Anticommutation bounds for the Ising–Dzyaloshinskii–Moriya model on a fan of 4 triangles

With Pauli matrices X, Y, Z on 6 sites, H is the sum of
−3ZᵢZⱼ + XᵢYⱼ − YᵢXⱼ on i–j = 1–2, 1–6, 2–3, 2–6, 3–4, 3–6, 4–5, 4–6, 5–6
Bound its lowest eigenvalue E₀.

Bounds, including those on the stars' eigenvalues, are rounded outwards (lower ones down, upper ones up). Percentages come from the printed bounds.

The 27 terms alone give E₀ ≥ −9×3 − 18×1 = −45. If strings P anticommute in pairs, (Σ cP)² = Σ c². Split H into such groups, and add up their minima:
  −3Z₁Z₂ + X₁Y₆ − Y₂X₆ ≥ −√11
  X₁Y₂ − 3Z₁Z₆ + X₂Y₆ ≥ −√11
  −Y₁X₂ − Y₂X₃ − 3Z₂Z₆ ≥ −√11
  −Y₁X₆ − 3Z₃Z₆ + X₅Y₆ ≥ −√11
  −3Z₂Z₃ + X₃Y₄ − Y₃X₆ ≥ −√11
  X₂Y₃ − 3Z₃Z₄ + X₃Y₆ ≥ −√11
  −Y₃X₄ − Y₄X₅ − 3Z₄Z₆ ≥ −√11
  −3Z₄Z₅ + X₄Y₆ − Y₅X₆ ≥ −√11
  X₄Y₅ − Y₄X₆ − 3Z₅Z₆ ≥ −√11
So E₀ ≥ −9×√11 ≥ −29.850.

Or split H into stars, each with half of each of one site's bonds. Their lowest eigenvalues are at least −3.001 for {1,5}, −4.501 for {2,3,4} and −7.501 for {6}, so E₀ ≥ −27.006.

From above, take a stabilizer state with Z₁Z₂ = Z₁Z₆ = Z₂Z₃ = Z₃Z₄ = Z₄Z₅ = +1. Then Z₂Z₆ = Z₁Z₂·Z₁Z₆ = +1, Z₃Z₆ = Z₁Z₂·Z₁Z₆·Z₂Z₃ = +1, Z₄Z₆ = Z₁Z₂·Z₁Z₆·Z₂Z₃·Z₃Z₄ = +1 and Z₅Z₆ = Z₁Z₂·Z₁Z₆·Z₂Z₃·Z₃Z₄·Z₄Z₅ = +1. The other 18 terms average 0, as each anticommutes with one of these (X₁Y₂ with Z₁Z₆, Y₁X₂ with Z₁Z₆, X₁Y₆ with Z₁Z₂, Y₁X₆ with Z₁Z₂, X₂Y₃ with Z₁Z₂, Y₂X₃ with Z₁Z₂, X₂Y₆ with Z₁Z₂, Y₂X₆ with Z₁Z₂, …). So E₀ ≤ −9×3 = −27.

Diagonalization certifies −27.00001 ≤ E₀ ≤ −26.99999. Relative to that upper bound, the groups are 11% off, the stars 0.022% and the stabilizer state <0.001%. A moment bound minimizes ⟨H⟩ requiring only ⟨O†O⟩ ≥ 0, for O in the span of 1 and:
  the 18 single Paulis (75 moments after symmetry): E₀ ≥ −39.001, 44% off
  the 27 terms, knowing only which anticommute (Lovász): E₀ ≥ −29.538, 9.4% off
  the terms, with their true products (189 moments): E₀ ≥ −27.0001, <0.001% off
  + all strings on a site or bond (567 moments, 0.2 s): E₀ ≥ −27.0001, <0.001% off
  + products of touching terms (832 moments, 1 s): E₀ ≥ −27.0001, <0.001% off
  + products of any two terms (1045 moments, 7 s): E₀ ≥ −27.0001, <0.001% off

Uncertified means of each type of term:
term | Lovász | last relaxation | a ground state
ZZ | 0.914 | 1.000 | 1.000
XY | −0.269 | 0.000 | 0.000
YX | 0.269 | 0.000 | 0.000